Ground-state energy in 16 dimensions of matter with the Yukawa repulsion exp(−9r)/r

Identical classical particles lie in 16 dimensions at mean density 1, with the pair energy v(r) = exp(−9r)/r. Bound e₀, the infimum of the energy per particle e over all periodic configurations, with any cell and any number of particles in it.

Bounds are rounded outwards (lower ones down, upper ones up). Gaps come from the printed bounds, and shares of the slack are rounded so that they add up.

The potential is a mixture of Gaussians, v = ∫ exp(−τr²) dμ with dμ = exp(−20.25/τ) dτ/√(πτ). Each is positive and has a positive transform, so it contributes at least the larger of 0 and [(π/τ)⁸ − 1]/2. So split v at τ = π into the narrow part s and the wide part w, with ŵ(k) = ∫₀^π (π/τ)⁸ exp(−π²k²/τ) dμ. Poisson summation gives
e = b + ½ Σ n s(r) + ½ Σ m ŵ(k),
where n is the mean number of partners at distance r, m ≥ 0 is the Bragg intensity at |k| > 0 (1 for each reciprocal vector of a lattice), and transforms use exp(−2πik·x). Both sums are nonnegative, as in Onsager's argument, so e₀ ≥ b = [ŵ(0) − w(0)]/2 ≈ (0.0009736 − 0.00020381)/2, which rounds down to 0.00038489.

Crystals, with both sums taken over all shells and their tails bounded:
crystal | first two r (n) | ½ Σ n s | first two k (m) | ½ Σ m ŵ | e, at most
Barnes–Wall | 1.682 (4320), 2.06 (61440) | 0.00011544 | 1.682 (4320), 2.06 (61440) | 0.00005677 | 0.0005572
D₁₆⁺ | 1.414 (480), 2 (61920) | 0.0003111 | 1.414 (480), 2 (61920) | 0.0001161 | 0.0008121
D₁₆ | 1.354 (480), 1.915 (29152) | 0.0006054 | 1.044 (32), 1.477 (480) | 0.0002615 | 0.0012518
D₁₆* | 1.044 (32), 1.477 (480) | 0.0012804 | 1.354 (480), 1.915 (29152) | 0.0002057 | 0.0018710
ℤ¹⁶ | 1 (32), 1.414 (480) | 0.00212835 | 1 (32), 1.414 (480) | 0.00040642 | 0.0029197

The sums can't both be small. For any radial Schwartz function g, Σ n g(r) − Σ m ĝ(k) = ĝ(0) − g(0), so g ≤ s and ĝ ≥ −ŵ give Cohn and Kumar's bound e₀ ≥ b + [ĝ(0) − g(0)]/2. One shell, the same in r and k, satisfies this identity for every cubic in x = πr² times e⁻ˣ if x² − 15x + 45 = 0 and n = m = eˣ/((1/4)x − 1). The larger root is x = 10.85, so r = 1.8588 and n = 30199. A cubic can thus gain at most (30199/2)(4.952×10⁻⁹ + 2.719×10⁻⁹), which rounds up to 0.000116. With x = πr² and y = πk², the transform takes x, x², x³ times e⁻ˣ to 8 − y, 72 − 18y + y², 720 − 270y + 30y² − y³ times e⁻ʸ. So
g = (−3.88×10⁻⁵ + (7.13×10⁻⁶)x + (8.79×10⁻⁶)x² − (6.42×10⁻⁷)x³) e⁻ˣ has
ĝ = (0.00018888 + (7.99×10⁻⁶)y − (1.047×10⁻⁵)y² + (6.42×10⁻⁷)y³) e⁻ʸ.
Interval arithmetic proves both inequalities for this pair, which gains 0.00011384: e₀ ≥ 0.000498.

Optimized polynomials, verified in the same way. Gaps are relative to the correlation energy, 0.0002399, by which the upper bound undercuts the 0.0007971 of uncorrelated particles. The shells (uncertified) are the first with a weight over 0.001 in the relaxed optimum, the cheapest n, m ≥ 0 that obey Poisson's formula to that degree. No configuration need have them.
degree | r (n) | k (m) | lower bound | gap | seconds
3 | 1.859 (3.02×10⁴) | 1.859 (3.02×10⁴) | 0.0005007 | 24% | 0.04
7 | 1.778 (1.29×10⁴), 2.38 (1.07×10⁶) | 1.778 (1.29×10⁴), 2.38 (1.07×10⁶) | 0.0005275 | 12% | 0.05
11 | 1.753 (9825), 2.288 (4.75×10⁵) | 1.753 (9825), 2.288 (4.75×10⁵) | 0.0005356 | 9.0% | 0.07
19 | 1.741 (8620), 2.243 (3.16×10⁵) | 1.741 (8620), 2.243 (3.16×10⁵) | 0.0005392 | 7.5% | 0.09
31 | 1.74 (8439), 2.235 (292911) | 1.739 (8439), 2.235 (292911) | 0.0005395 | 7.4% | 0.1
So 0.0005395 ≤ e₀ ≤ 0.0005572.

On the Barnes–Wall crystal, the slack n (s − g)/2 or m (ŵ + ĝ)/2 of the last g is shared as 18.2% at r = 1.682, 27.1% at r = 2.06, 7.2% at r = 2.378, 13.3% at k = 1.682, 24.0% at k = 2.06, 6.8% at k = 2.378 and 3.4% farther out.